Relaxation rate of a facilitated spin chain with a softened constraint

In equilibrium the sites of an infinite chain independently hold 0 or 1, with probabilities 9/25 and 16/25. Site i is redrawn at rate 1 if at least one of the sets {i + 1} and {i + 2} holds only 1's, and at rate 1/4 otherwise. Bound the generator's gap Δ.

All bounds are rounded outwards (lower ones down, upper ones up). The percentage width comes from the printed bounds, as does the percentage after “at least”, which is rounded down.

Minus the generator is H = Σhᵢ, where hᵢ = g(1 − average over site i), and the rate g depends on the context, which is written with a dot for that site. Comparison with independent sites gives Δ ≥ 1/4.

On 2 free sites (in parentheses) between fixed ones, the nonzero blocks of H are
(00,01,10,11)00: [[32,−16,−16,0], [−9,73,0,−64], [−9,0,25,−16], [0,−36,−9,45]]/100, characteristic polynomial x(4x − 1)(400x² − 600x + 173), eigenvalues 0, 1/4, (15 − 2√13)/20, (15 + 2√13)/20
(00,01,10,11)01: [[80,−64,−16,0], [−36,100,0,−64], [−9,0,73,−64], [0,−36,−36,72]]/100, characteristic polynomial x(x − 1)(100x² − 225x + 98), eigenvalues 0, (45 − √457)/40, 1, (45 + √457)/40
(00,01,10,11)10 (and 1 more with this spectrum): [[32,−16,−16,0], [−9,25,0,−16], [−9,0,25,−16], [0,−9,−9,18]]/25, eigenvalues 0, 1 (×2), 2

On 3 free sites, the slowest blocks of H are
(000,001,010,011,100,101,110,111)00: [[48,−16,−16,0,−16,0,0,0], [−9,137,0,−64,0,−64,0,0], [−9,0,89,−16,0,0,−64,0], [0,−36,−9,109,0,0,0,−64], [−9,0,0,0,41,−16,−16,0], [0,−36,0,0,−9,109,0,−64], [0,0,−36,0,−9,0,61,−16], [0,0,0,−36,0,−36,−9,81]]/100, eigenvalues 0, 1/4, (15 − 2√13)/20, 0.531, 1.07, …
(000,001,010,011,100,101,110,111)01: [[96,−64,−16,0,−16,0,0,0], [−36,164,0,−64,0,−64,0,0], [−9,0,137,−64,0,0,−64,0], [0,−36,−36,136,0,0,0,−64], [−9,0,0,0,89,−64,−16,0], [0,−36,0,0,−36,136,0,−64], [0,0,−36,0,−9,0,109,−64], [0,0,0,−36,0,−36,−36,108]]/100, eigenvalues 0, (45 − √457)/40, 0.746, 1, 1.26, …

A short certificate, checked exactly, is M = 0.3{h₁,h₂} + 0.7{h₂,h₃} + {h₁,h₃} + ΣᵢΣ_P aᵢ(P) g(P) Pᵢ ≥ 0, where h = Σg(P) P, with one projector P for each context:
context | g | a₁, a₂, a₃ | g − Σa
·00 | 1/4 | −0.3, −0.1, 0.03 | 0.62
·01 | 1 | 0.6, −0.27, 0.05 | 0.62
·10 | 1 | 0, 0.37, 0.01 | 0.62
·11 | 1 | 0.1, 0.25, 0.03 | 0.62
The anticommutators have total weight 1 at each distance up to 2, as in H², and farther terms commute and have products ≥ 0. So the translates of M add up to at most H² − 0.62H, and Δ ≥ 0.62.

Upper bounds. A test function Σₓe^(ikx)uₓ gives Δ ≤ f/S, its Dirichlet form over its variance, per site. Below, [w] is 1 where the string w occurs and 0 elsewhere. For u = [0] at k = 0, f sums probability × rate × |change|² over one direction of each move that contributes: (1→0)00 0.0829 × 9/100 × 1; (1→0)01 0.147 × 9/25 × 1; (1→0)1 256/625 × 9/25 × 1. S is the Fourier sum of the covariances at all distances, and both come from unrounded values. The best few distinct bounds from each length of string, with k the best multiple of π/2 or π/3 for each u:
u | mean | covariance at distance 0, 1, … | k | S | f | Δ ≤
[0] | 9/25 | 144/625 | 0 | 144/625 | 0.208 | 0.903
[00] | 81/625 | 0.113, 0.0299 | 0 | 0.173 | 0.179 | 1.04
[10] | 144/625 | 0.177, −0.0531 | π | 0.2835 | 0.2712 | 0.957
[000] | 729/15625 | 0.0445, 0.0146, 0.00387 | 0 | 3977424/48828125 | 19341828/244140625 | 603/620
[100] | 0.0829 | 0.0761, −0.00688, −0.00688 | π/2 | 0.0898 | 0.0976 | 1.09
[0000] | 0.0168 | 0.0165, 0.00576, 0.00189, 0.000502 | 0 | 5010294528/152587890625 | 5201770752/152587890625 | 163/157
[00000] | 0.00605 | 0.00601, 0.00214, 0.000747, 0.000246, … | 0 | 0.0124 | 0.0143 | 1.16
[000000] | 0.00218 | 0.00217, 0.000779, 0.000277, 0.0000968, … | 0 | 0.00456 | 0.00589 | 1.30
Optimizing u on 2, 3, 7, 9 sites (2, 4, 64, 256 parameters, 0.4 s) gives Δ ≤ 0.883, 0.804, 0.78326, 0.78321.

Lower bounds. Let εₘ be the least nonzero level of m consecutive terms with the worst fixed boundary. Terms more than 2 apart commute, so their products are ≥ 0, and ‖h‖ ≤ 1. Squaring the block and adding its translates, as Knabe did, then gives Δ ≥ (mεₘ − 2²)/(m − 2), which no length below makes positive. More flexibly, a semidefinite program makes Σᵢⱼhᵢhⱼ/(m − |i − j|) − γΣhᵢ/m + Y⊗1 − 1⊗Y ≥ 0 on the block, where Y acts on the excited states of m − 1 terms, within each class of strings that they connect. Over all translates Y cancels and only distant products are missing, so H² ≥ γH and Δ ≥ γ.
m | largest matrix | εₘ ≥ | that boundary | unknowns in Y | γ | seconds
3 | 8 | 1/4 | …00 | 24 | 0.672 | 0.02
4 | 16 | 1/4 | …00 | 112 | 0.764 | 0.03
5 | 32 | 1/4 | …00 | 480 | 0.7816 | 0.09
6 | 64 | 1/4 | …00 | 1984 | 0.78294 | 2
7 | 128 | 0.249999 | …00 | – | not run | 0.03
8 | 256 | 0.249999 | …00 | – | not run | 0.1

What mattered at m = 6. Each version of that inequality is limited by a worst block state (uncertified), whose products at distance 0, 1, … add up to about the best γ, in units of its energy. With Y = 0 it has ≈0, ≈0, ≈0, ≈0, ≈0, 100% of its energy on successive terms, whereas Y forces equal shares.
version | % of its energy in the leading contexts | products by distance | γ
Y = 0 | ·00: 100 | 0.250, ≈0, ≈0, ≈0, ≈0, ≈0 | 0.249
no products beyond distance 2 | ·00: 66, ·01: 15, ·10: 12, ·11: 7 | 0.504, 0.130, 0.061 | 0.693
full | ·01: 32, ·11: 25, ·00: 22, ·10: 21 | 0.834, 0.020, −0.090, 0.013, 0.005, 0.001 | 0.78294

So 0.78294 ≤ Δ ≤ 0.78321, a width of 0.034% of the upper bound. The level ε₈ ≤ 0.250001, with ≈0, ≈0, ≈0, ≈0, ≈0, ≈0, ≈0, 100% of its energy on successive terms, lies at least 68% below Δ: the ends put it inside the bulk gap.